Classical Heisenberg spins on the oblique lattice, with J₁, J₂, J₃, J₄ and J₇

The infinite oblique lattice consists of the integer points (x, y), with metric R² = 3x² + 2xy + 4y². Each site has a classical unit vector S in three dimensions, and H = Σ J Sᵢ·Sⱼ, counting each pair once, with couplings labelled by symmetry class.

class | R² | example | pairs per site
1 | 3 | (0,0) to (1,0) | 1
2 | 4 | (0,0) to (0,1) | 1
3 | 5 | (1,0) to (0,1) | 1
4 | 9 | (0,0) to (1,1) | 1
7 | 16 | (0,0) to (0,2) | 1

Bound the ground-state energy per site, E₀, for (J₁, J₂, J₃, J₄, J₇) = (−20, −7, 14, 11, 1), (−10, 10, −10, −9, 1), (12, 5, 5, −1, 1) and (5, −1, 1, 1, 2).

Decimal bounds are rounded outwards (lower ones down, upper ones up). Gaps come from the printed bounds.

The Luttinger–Tisza method relaxes |S| = 1 on every site to ⟨|S|²⟩ = 1 on average. The energy is then a quadratic form in Fourier modes, so E₀ ≥ min λ(k), where λ is Λ = ½ Σ J e^(ik·r), summed over the separations r. Here k·r = ux + vy.
Λ = J₁ cos u + J₂ cos v + J₃ cos(u−v) + J₄ cos(u+v) + J₇ cos 2v

Symmetric points of the zone give:
k₁ = (0°, 0°): J₁ + J₂ + J₃ + J₄ + J₇
k₂ = (180°, 0°): J₂ + J₇ − J₁ − J₃ − J₄
k₃ = (0°, 180°): J₁ − J₂ − J₃ − J₄ + J₇
k₄ = (180°, 180°): J₃ + J₄ + J₇ − J₁ − J₂

For (−20, −7, 14, 11, 1), in terms of each class's mean C = ⟨Sᵢ·Sⱼ⟩, the energy per site is E = −20C₁ − 7C₂ + 14C₃ + 11C₄ + C₇ ≥ −53. A squared sum of the spins a, b, c, … of a cluster is never negative, and averaging it over the cluster's symmetry images constrains these means. Brackets give the classes of its pairs. Elaborate squares can do better than simple ones, but are listed only where they match the best bound from λ.
On the triangle a (0,0), b (1,1), c (0,2) [bc in class 3; ab in 4; ac in 7], ⟨|a + 2b + c|²⟩ = 6 + 4C₃ + 4C₄ + 2C₇, so L₁ = 3 + 2C₃ + 2C₄ + C₇ ≥ 0.
On the triangle a (0,0), b (1,0), c (1,1) [ab in 1; bc in 2; ac in 4], ⟨|2a − b + c|²⟩ = 6 − 4C₁ − 2C₂ + 4C₄, so L₂ = 3 − 2C₁ − C₂ + 2C₄ ≥ 0.
On (0,0), (1,0), (0,1) [ab in 1; ac in 2; bc in 3], ⟨|2b + c − a|²⟩ = 6 − 4C₁ − 2C₂ + 4C₃, so L₃ = 3 − 2C₁ − C₂ + 2C₃ ≥ 0. So E + 37 = L₁ + (9/2)L₂ + (5/2)L₃ + 6(1 − C₁) + 7(1 + C₃) ≥ 0.
In floating point, λ = −1, −11, −37, 53 at the symmetric points. The least found is −37, at k₃.
Collinear spins at azimuth k·r on the site at r, with k = (0°, 180°), all at polar angle 90° (as whenever none is given), have C = (1, −1, −1, −1, 1) and E = −37. So E₀ = −37. Relative to the size of the upper bound, the gaps were 43% (bonds) and 0 (squares). The lower bound used only ⟨|S|²⟩ = 1, so it holds for every mode. The uniform mode has eigenvalue −1, so at magnetization M, E ≥ −37 + 36M², and a field h ≥ 72, which adds −hM, saturates the spins.

For (−10, 10, −10, −9, 1), E = −10C₁ + 10C₂ − 10C₃ − 9C₄ + C₇ ≥ −40.
On the sites of L₁, ⟨|a − 2b + c|²⟩ = 6 − 4C₃ − 4C₄ + 2C₇, so L₄ = 3 − 2C₃ − 2C₄ + C₇ ≥ 0.
On the parallelogram a (0,0), b (1,0), c (0,1), d (1,1) [ab, cd in 1; ac, bd in 2; bc in 3; ad in 4], ⟨|a − b + c − d|²⟩ = 4 − 4C₁ + 4C₂ − 2C₃ − 2C₄, so L₅ = 2 − 2C₁ + 2C₂ − C₃ − C₄ ≥ 0. So E + 18 = L₄ + 5L₅ + 3(1 − C₃) + 2(1 − C₄) ≥ 0.
Here λ = −18, 40, 0, −18 at the symmetric points. The least found is −18, at k₁ and k₄.
Collinear spins with k = (0°, 0°) have C = (1, 1, 1, 1, 1) and E = −18. So E₀ = −18. The gaps were 122% (bonds) and 0 (squares).

For (12, 5, 5, −1, 1), E = 12C₁ + 5C₂ + 5C₃ − C₄ + C₇ ≥ −24.
On the sites of L₅, ⟨|a + b + c + d|²⟩ = 4 + 4C₁ + 4C₂ + 2C₃ + 2C₄, so L₆ = 2 + 2C₁ + 2C₂ + C₃ + C₄ ≥ 0.
On the sites of L₃, L₇ = ⟨|a + b + c|²⟩ = 3 + 2C₁ + 2C₂ + 2C₃ ≥ 0.
On the sites of L₂, ⟨|2a + b − c|²⟩ = 6 + 4C₁ − 2C₂ − 4C₄, so L₈ = 3 + 2C₁ − C₂ − 2C₄ ≥ 0. So E + 16 = L₆ + 2L₇ + L₈ + 4(1 + C₁) + (1 + C₇) ≥ 0.
Here λ = 22, −10, 4, −12 at the symmetric points. The least found is −14.5697, at k = (152.3°, −102.3°). A grid of N steps along each reciprocal period misses at most B(2π/N)²/8, where B sums bounds on Λ's second derivatives in those phases. With B = 33, the grids N = 8, 64, 8192 (refined only where needed, in interval arithmetic) have the least λ = −13.7279, −14.5682, −14.56968, and so prove E₀ ≥ −16.3, −14.608, −14.5697.
Coplanar spins with k = (152.3°, −102.3°) have C = (−0.88539, −0.21303, −0.26556, 0.64279, −0.90924) and E ≤ −14.5696. So −14.5697 ≤ E₀ ≤ −14.5696. The gaps were 65% (bonds), 9.8% (squares) and 0.00069% (Luttinger–Tisza, all from the grid and rounding).

For (5, −1, 1, 1, 2), E = 5C₁ − C₂ + C₃ + C₄ + 2C₇ ≥ −10.
On (0,0), (0,1), (0,2) [ab, bc in 2; ac in 7], L₉ = ⟨|a − b + c|²⟩ = 3 − 4C₂ + 2C₇ ≥ 0.
On the sites of L₁, L₁₀ = ⟨|a + b + c|²⟩ = 3 + 2C₃ + 2C₄ + 2C₇ ≥ 0. So E + 31/4 = (1/4)L₉ + (1/2)L₁₀ + 5(1 + C₁) + (1/2)(1 + C₇) ≥ 0.
Here λ = 8, −6, 6, 0 at the symmetric points. A numerical search suggests the line k = (180°, q). Along it, with t = cos q, λ = 4t² − 3t − 7, which is least at t = 3/8, where it is −121/16. The least found is −7.5625, at k = (180°, 68°). With B = 18, the grids N = 8, 64, 8192 have the least λ = −7.1213, −7.5623, −7.5625, and so prove E₀ ≥ −8.51, −7.584, −7.5626.
Coplanar spins with k = (180°, 68°) have C = (−1, 0.3746, −0.3746, −0.3746, −0.7193) and E ≤ −7.5624. So −7.5626 ≤ E₀ ≤ −7.5624. The gaps were 32% (bonds), 2.5% (squares) and 0.0026% (Luttinger–Tisza, all from the grid and rounding).